Levels of a sum of two powers, bounded by its classical partition function

In the continuum in three dimensions, H = −∇² + V(r) (ħ = 1, mass ½), with V(r) = r^(5/2) + 4r. Bound the lowest level E for ℓ = 0, 1, 2, 4, 5, 8 and 9, from integrals of the Boltzmann factor e^(−tV). Errors, in brackets, are relative to the kinetic energy.

Bounds are rounded outwards (lower ones down, upper ones up). Errors come from the printed numbers, unless stated otherwise.

Dividing out r^ℓ makes each of these levels a ground state in D = 3 + 2ℓ dimensions. There the classical partition function is Z = cJ/t^(D/2), with J = ∫r^(D−1) e^(−tV) dr and c = 2^(1−D)/Γ(D/2). Golden–Thompson gives e^(−tE) ≤ Z for every t (Symanzik's bound). One can instead bound the kinetic energy by the density's entropy (log-Sobolev), and then use Gibbs' variational principle. That raises the bound to E ≥ (D ln(e/2) − ln Z)/t, which is exact for an oscillator. For comparison, Hardy's inequality gives E ≥ min[V + 0.25(D − 2)²/r²]. From above, ψ = e^(−tV/2) has the energy ⟨V⟩ + 0.25t²⟨V′²⟩, where V′ = 4 + 2.5r^(3/2). Integrals are enclosed in interval arithmetic, and errors are measured from the middle of a validated node count's interval.

For ℓ = 0, D = 3, c = 1/(2√π) and 6.9300 < E < 6.9301, with a kinetic energy near 2.74.
- Hardy's inequality gives the minimum of V + 0.25/r², at r ≈ 0.47, so E ≥ 3.16 (138%).
- Symanzik, at t = 0.71: J ≈ 0.04467 and ln Z ≈ −3.860, so E ≥ 5.43 (55%).
- Log-Sobolev, at t = 0.55: J ≈ 0.081033, so tE is at least about 0.9206 + 2.8817, and E ≥ 6.913 (0.62%). Numerically, Gibbs' step causes 81% of the unrounded error.
- The trial state, at t = 0.53: ⟨V⟩ ≈ 4.2789 and ⟨V′²⟩ ≈ 39.0059, so E ≤ 7.019 (3.2%).

The log-Sobolev bound in the other sectors:
ℓ | c | t | J | ln Z | lower
1 | 1/(12√π) | 0.57 | 0.0586234 | −4.48860 | 10.5664 (0.20%)
2 | 1/(120√π) | 0.586 | 0.0743801 | −6.08790 | 14.0543 (0.073%)
4 | 1/(30240√π) | 0.597 | 0.363068 | −9.06534 | 20.8387 (0.011%)
5 | 1/(665280√π) | 0.598 | 1.175027 | −10.476968 | 24.19072 (0.0043%)
8 | 1/(17643225600√π) | 0.599 | 103.25214 | −14.6601187 | 34.20754 (0.0020%)
9 | 1/(670442572800√π) | 0.598 | 599.0529 | −16.009491 | 37.54749 (0.0027%)

The other two lower bounds, the trial state's upper bound, and the true level with its uncertified kinetic energy:
ℓ | Hardy | Symanzik | trial state | E between | ⟨T⟩
1 | 7.14 (79%) | 8.23 (54%) | 10.616 (0.94%) | 10.57503 and 10.57504 | 4.36
2 | 10.71 (56%) | 10.87 (53%) | 14.079 (0.34%) | 14.05865 and 14.05866 | 5.97
4 | 17.53 (36%) | 15.94 (53%) | 20.8447 (0.054%) | 20.83972 and 20.83973 | 9.22
5 | 20.8 (31%) | 18.4 (53%) | 24.1938 (0.024%) | 24.191186 and 24.191187 | 10.9
8 | 30.8 (21%) | 25.8 (53%) | 34.2091 (0.0079%) | 34.207851 and 34.207852 | 15.9
9 | 34.1 (20%) | 28.2 (53%) | 37.5496 (0.0093%) | 37.547958 and 37.547959 | 17.6

Hardy beats Symanzik for ℓ = 4, 5, 8 and 9, but never beats log-Sobolev here.